Lehmann's bounds on three ¹A′ levels of HeH₃³⁺ (R × 3R/2 rectangle, R = 1.5 bohr)

Two electrons move in the continuum around fixed nuclei: He, H(1), H(2) and H(3) go round a rectangle, whose side He–H(1) is R and whose side H(1)–H(2) is 3R/2, where R = 1.5. In atomic units Ĥ = h₁ + h₂ + 1/r₁₂, with h = −∇²/2 − 2/r_He − 1/r_H(1) − 1/r_H(2) − 1/r_H(3). Energies omit the nuclear repulsion, 1/1.5 + 2/1.5 + 1/2.25 + 2/2.25 + 1/2.704 + 2/2.704 ≈ 4.443. The point group is Cs, with He at (1.08, 0, 0), H(1) at (0.25, 1.25, 0), H(2) at (−1.62, 0, 0) and H(3) at (−0.79, −1.25, 0). In the sector ¹A′ (totally symmetric), the levels are E₀ ≤ E₁ ≤ …, with each multiplet counted once. Enclose the lowest few together.

Energy bounds are rounded outwards (lower ones and ρ down, upper ones up), and certified gaps are rounded up. Heights above E₀ and their percentages come from the printed bounds.

The states of h below −0.612 are counted by the eigenvalues above 1 of its Birman–Schwinger kernel. Expanding that in 2024 Sturmians, with a bound on the rest, shows that eigenvalue number 29 is at most 0.973, so there are only 28: 19×a′ + 9×a″. Gaussian orbitals |i⟩ approximate those, and 3×a″ + 8×a′ more allow for correlation. Bounds on their residuals prove h ≥ Σ eᵢ|i⟩⟨i| − 0.612(1 − P), where P projects on all 39. These are the main ones used below, with their radius about the centre of charge, their mean inverse distance from each kind of centre (which shows where they sit) and their e:

orbital | √⟨r²⟩ | ⟨1/r_He⟩ | ⟨1/r_H(1)⟩ | ⟨1/r_H(2)⟩ | ⟨1/r_H(3)⟩ | e
1a′ | 1.28 | 1.91 | 0.75 | 0.40 | 0.47 | −3.536
2a′ | 1.64 | 0.62 | 0.52 | 0.95 | 0.92 | −2.505
3a′ | 1.73 | 0.68 | 1.10 | 0.46 | 0.58 | −2.177
4a′ | 2.1 | 0.54 | 0.51 | 0.90 | 0.67 | −1.661
5a′ | 2.5 | 0.60 | 0.53 | 0.41 | 0.49 | −1.513
6a′ | 2.6 | 0.55 | 0.43 | 0.40 | 0.49 | −1.393

Without repulsion a configuration has its bare energy, the sum of its e. A state with an electron outside P is only known to lie above −3.536 − 0.612 = −4.148, a ceiling on every bound from these orbitals. Bazley's projection restores part of the repulsion: by Cauchy–Schwarz, 1/r₁₂ is at least the operator that is (Q r₁₂ Q)⁻¹ on a set Q of configurations and 0 elsewhere, so that replacement lowers every level.

Alone in Q, a configuration is lifted by 1/⟨r₁₂⟩, which is less than its true ⟨1/r₁₂⟩, while the others stay at their bare energies. The lowest few are:

sector | configuration | bare | ⟨r₁₂⟩ | bare + 1/⟨r₁₂⟩ | ⟨1/r₁₂⟩
¹A′ | (1a′)² | −3.536 − 3.536 = −7.072 | 1.146 | −6.20 | 1.20
¹A′ | 1a′ 2a′ | −3.536 − 2.505 = −6.041 | 2.153 | −5.58 | 0.629
¹A′ | 1a′ 3a′ | −3.536 − 2.177 = −5.713 | 1.782 | −5.15 | 0.740
¹A′ | 1a′ 4a′ | −3.536 − 1.661 = −5.197 | 2.560 | −4.81 | 0.525
¹A′ | 1a′ 5a′ | −3.536 − 1.513 = −5.049 | 2.238 | −4.60 | 0.622
¹A′ | (2a′)² | −2.505 − 2.505 = −5.010 | 1.812 | −4.46 | 0.738
¹A′ | 1a′ 6a′ | −3.536 − 1.393 = −4.929 | 2.498 | −4.53 | 0.542

That projection supplies a ρ ≤ Eₙ. Take the lowest n Ritz functions ψ of K correlated Gaussians, with upper bounds λ and residuals r = (Ĥ − λ)ψ. If their matrix of (Ĥ − x)(Ĥ − ρ) has k negative eigenvalues, then at least k levels lie between x and ρ, so Eₙ₋ₖ > x. That is Lehmann's bound. Even with half its kinetic energy, h is certified to stay above −6.1. So with T the electrons' kinetic energy and any s > 0, Ĥ + c ≥ (T + s)/2 for c = 12.2 + s/2. Dividing the product by Ĥ + c gives a weighted bound, in which (ρ + c)μ takes the place of ‖r‖² when x is near λ, for a certified μ ≥ 2⟨r|(T + s)⁻¹|r⟩. For comparison, "one by one" estimates the gap from applying that to single functions from the top down, each taking as its ρ the better of the result for the level above and Bazley's bound on it.

¹A′ has 27·28/2 (a′⊗a′) + 12·13/2 (a″⊗a″) = 456 configurations. With Q made from the lowest orbitals:

orbitals | size of Q | E₀ ≥ | E₁ ≥ | E₂ ≥ | E₃ ≥
1 | 1 | −6.200 | −6.041 | −5.713 | −5.197
2 | 3 | −6.190 | −5.713 | −5.535 | −5.197
3 | 6 | −6.183 | −5.537 | −5.197 | −5.126
4 | 7 | −6.180 | −5.537 | −5.197 | −5.126
6 | 16 | −6.168 | −5.521 | −5.125 | −4.929
9 | 31 | −6.156 | −5.512 | −5.119 | −4.760
13 | 55 | −6.153 | −5.509 | −5.108 | −4.759
28 | 235 | −6.145 | −5.503 | −5.101 | −4.745
33 | 331 | −6.131 | −5.495 | −5.097 | −4.727
39 | 456 | −6.098 | −5.480 | −5.075 | −4.717

Take n = 3, ρ = −4.717, s = 2 and c = 13.2. In brackets is each Ritz value's gap to its weighted lower bound, with both rounded outwards:

K | λ₀ | λ₁ | λ₂ | seconds
12 | −5.997 (1.554) | −5.383 (1.215) | −4.974 (1.579) | 0.6
24 | −6.032 (0.294) | −5.428 (0.777) | −5.022 (0.910) | 1.2
48 | −6.042 (0.057) | −5.445 (0.145) | −5.044 (0.382) | 2.9
96 | −6.045 (0.011) | −5.450 (0.031) | −5.050 (0.086) | 8.9
192 | −6.0457 (0.0021) | −5.4511 (0.0056) | −5.051 (0.015) | 30
384 | −6.04582 (0.00029) | −5.45129 (0.00080) | −5.0517 (0.0021) | 120

At K = 384, the certified gaps compare with the estimates from the matrix's diagonal alone:

level | ‖r‖²/(ρ − λ) | unweighted gap | μ(ρ + c)/(ρ − λ) | weighted gap | one by one
E₀ | 0.167/1.32882 ≈ 0.13 | 0.13 | 4.28×10⁻⁵·8.483/1.32882 ≈ 0.00027 | 0.00029 | 0.00056
E₁ | 0.179/0.73429 ≈ 0.24 | 0.27 | 6.89×10⁻⁵·8.483/0.73429 ≈ 0.00080 | 0.00080 | 0.0014
E₂ | 0.210/0.3347 ≈ 0.63 | 0.61 | 7.88×10⁻⁵·8.483/0.3347 ≈ 0.0020 | 0.0021 | 0.0020

level | leading configurations (uncertified) | best enclosure | height above E₀
E₀ | (1a′)² 87%, 1a′ 2a′ 9% | [−6.04611, −6.04582] | —
E₁ | 1a′ 2a′ 81%, (1a′)² 7% | [−5.45209, −5.45129] | [0.59373, 0.59482] (±0.092%)
E₂ | 1a′ 3a′ 81%, 1a′ 4a′ 9% | [−5.0538, −5.0517] | [0.99202, 0.99441] (±0.12%)